Casimir inequalities for the spin-(½, ½, 1, ½) Heisenberg orthogonal-dimer chain

Each cell n ∈ ℤ has spins aₙ, bₙ, cₙ and dₙ of lengths ½, ½, 1 and ½ (ħ = 1), and

H = Σₙ [4 (aₙ·bₙ + aₙ·cₙ + bₙ·dₙ + cₙ·dₙ) + 3 (bₙ·cₙ + dₙ·aₙ₊₁)].

Bound the ground-state energy per cell, e, in exact rationals by adding angular momenta.

Bounds and percentage ranges are rounded outwards (lower ends down, upper ends up), but a fraction's decimal after ≈ is rounded to the nearest. The gap and percentages come from the printed bounds.

Averaged over n, let x = ⟨aₙ·bₙ + bₙ·dₙ⟩/2, y = ⟨aₙ·cₙ + cₙ·dₙ⟩/2, z = ⟨bₙ·cₙ⟩ and u = ⟨dₙ·aₙ₊₁⟩, so that e = 8x + 8y + 3z + 3u. A block here is two groups of spins, with one coupling inside each and one between them. The pairs in a group of total length A add up to [A(A + 1) − Σs(s + 1)]/2, and groups of lengths A ≥ B have a scalar product in [−B(A + 1), AB]. A block's lowest level, averaged over its images under the lattice's symmetries, is a linear inequality on the means, and a linear program combines these.

Single bonds give x ≥ −3/4, y ≥ −1, z ≥ −1 and u ≥ −3/4, so e ≥ −6 − 8 − 3 − 9/4 = −77/4 = −19.25.

Blocks of three spins:
- With b₁ + c₁ of length ½ or 3/2, 3 a₁·(b₁ + c₁) + b₁·c₁ is at least −9/4 − 1 = −13/4 or −15/4 + 1/2 = −13/4, so 3x + 3y + z ≥ −13/4 (the last optimum had −25/4).
- With a₁ + b₁ of length 0 or 1, c₁·(a₁ + b₁) + 2 a₁·b₁ is at least 0 − 3/2 = −3/2 or −2 + 1/2 = −3/2, so 2x + y + z ≥ −3/2 (was −7/2).
- a₂·(d₁ + b₂) ≥ −½×(1 + 1), so x + u ≥ −1 (was −3/2).
- d₁·(c₁ + a₂) ≥ −½×(3/2 + 1), so y + u ≥ −5/4 (was −7/4).
Then e = (4/3)(3x + 3y + z) + (5/3)(2x + y + z) + (2/3)(x + u) + (7/3)(y + u) ≥ −13/3 − 5/2 − 2/3 − 35/12 = −125/12 ≈ −10.4167. An optimal point is x = −5/12, y = −2/3, z = 0, u = −7/12.

Blocks of four spins:
- With b₁ + c₁ of length ½ or 3/2, (a₁ + d₁)·(b₁ + c₁) + b₁·c₁ is at least −1 − 1 = −2 or −5/2 + 1/2 = −2, so 2x + 2y + z ≥ −2 (was −13/6).
- d₁·(b₁ + c₁ + a₂) ≥ −½×(2 + 1), so x + y + u ≥ −3/2 (was −5/3).
Then e = (2x + y + z) + 2(2x + 2y + z) + 2(x + y + u) + (y + u) ≥ −3/2 − 4 − 3 − 5/4 = −39/4 = −9.75. An optimal point is x = −1/4, y = −1/2, z = −1/2, u = −3/4. Such blocks of five or six gain nothing in x, y, z and u alone.

Bring in the uncoupled p = ⟨cₙ·aₙ₊₁ + dₙ·cₙ₊₁⟩/2 and q = ⟨bₙ·aₙ₊₁ + dₙ·bₙ₊₁⟩/2, which must cancel in the end:
- With b₁ + c₁ + a₂ of length 0, 1 or 2, 4 d₁·(b₁ + c₁ + a₂) + b₁·c₁ + b₁·a₂ + c₁·a₂ is at least 0 − 7/4 = −7/4, −4 − 3/4 = −19/4 or −6 + 5/4 = −19/4, so 4x + 4y + z + 4u + p + q ≥ −19/4.
- With b₁ + c₁ of length ½ or 3/2, −3 a₂·(b₁ + c₁) + b₁·c₁ is at least −3/4 − 1 = −7/4 or −9/4 + 1/2 = −7/4, so z − 3p − 3q ≥ −7/4.
Then e = (5/2)(2x + 2y + z) + (3/8)(4x + 4y + z + 4u + p + q) + (3/2)(x + y + u) + (1/8)(z − 3p − 3q) ≥ −5 − 57/32 − 9/4 − 7/32 = −37/4 = −9.25. An optimal point is x = −1/4, y = −1, z = 1/2, u = −1/4, p = 1/2, q = 1/4.

All two-group blocks of up to six among seven consecutive spins (ordered a₁, b₁, c₁, d₁, a₂, …), with 16 unknowns, stay at −37/4. The uncoupled p and q were picked with hindsight, by trying subsets of the means in this program's certificate.

From above, take products of blocks in which two groups at full length are coupled to their least total spin. The projection theorem gives the moments, and a bond between blocks has their product. Periods of 1 and 2 cells were searched.
- Single spins, repeated every two cells: point a₁, d₁, b₂, c₂ up and b₁, c₁, a₂, d₂ down. Then x = −1/4, y = −1/2, z = 1/2 and u = −1/4, so e ≤ −21/4 = −5.25.
- Pairs, repeated every two cells: couple a₁ with b₁ to a singlet, so that ⟨a₁·b₁⟩ = −3/4; likewise b₂ with d₂; couple c₁ with d₁ to total spin ½, pointing up, so that ⟨c₁·d₁⟩ = −1, ⟨cᶻ₁⟩ = 2/3 and ⟨dᶻ₁⟩ = −1/6; likewise c₂ with a₂, pointing down. Then x = (−2×3/4 + 2×0)/4 = −3/8, y = (−2×1 + 2×0)/4 = −1/2, z = 0 and u = (−1/36 + 0)/2 = −1/72, so e ≤ −169/24 ≈ −7.0417.
- Up to five spins, repeated every two cells: couple b₁ + c₁ (spin 3/2) with a₁ + d₁ (spin 1) to total spin ½, pointing up, so that, for example, ⟨a₁·b₁⟩ = −5/12, ⟨a₁·c₁⟩ = −5/6, ⟨bᶻ₁⟩ = 5/18, ⟨cᶻ₁⟩ = 5/9 and ⟨aᶻ₁⟩ = −1/6; likewise b₂ + c₂ with a₂ + d₂, pointing down. Then x = −5/12, y = −5/6, z = 1/2 and u = −1/36, so e ≤ −103/12 ≈ −8.5833.

Numerically, weighted clusters of 11 spins certify e ≥ −8.836 (0.9 s for the best cluster tried), and a matrix-product state of bond dimension 32 certifies e ≤ −8.803 (2 s). The gap between the rational bounds −37/4 and −103/12 is 0.667, about 7.6% of |e| ≈ 8.803. By the numerical bounds, the rational lower bound's own error is 62 to 68% of that gap.

The matrix-product state has x = −0.410, y = −0.819, z = 0.500, u = −0.157, p = 0.271 and q = 0.136 (uncertified). Its excess over −37/4 is the sum of each inequality's slack times its multiplier:

inequality | slack | multiplier | product
2x + 2y + z ≥ −2 | 0.042 | 5/2 | 0.105
4x + 4y + z + 4u + p + q ≥ −19/4 | 0.113 | 3/8 | 0.042
x + y + u ≥ −3/2 | 0.114 | 3/2 | 0.171
z − 3p − 3q ≥ −7/4 | 1.029 | 1/8 | 0.129

These products, from the rounded means, add up to 0.447.

With coupling J on the z and u bonds, e = 8x + 8y + Jz + Ju. Keep to coupled pairs. Other blocks then matter too:
- b₁·c₁ ≤ ½×1, so z ≤ 1/2.
- With a₁ + c₁ of length ½ or 3/2, 3 b₁·(a₁ + c₁) + a₁·c₁ is at least −9/4 − 1 = −13/4 or −15/4 + 1/2 = −13/4, so 3x + y + 3z ≥ −13/4.

J | optimal x, y, z, u | e ≥
0 to 8/3 | −1/2, −3/4, 1/2, −1/4 | −10 + (1/4)J
8/3 to 4 | −1/4, −1/2, −1/2, −3/4 | −6 − (5/4)J
4 to 8 | −1/12, −1/2, −5/6, −3/4 | −14/3 − (19/12)J
8 to 16 | 1/12, −1/2, −1, −3/4 | −10/3 − (7/4)J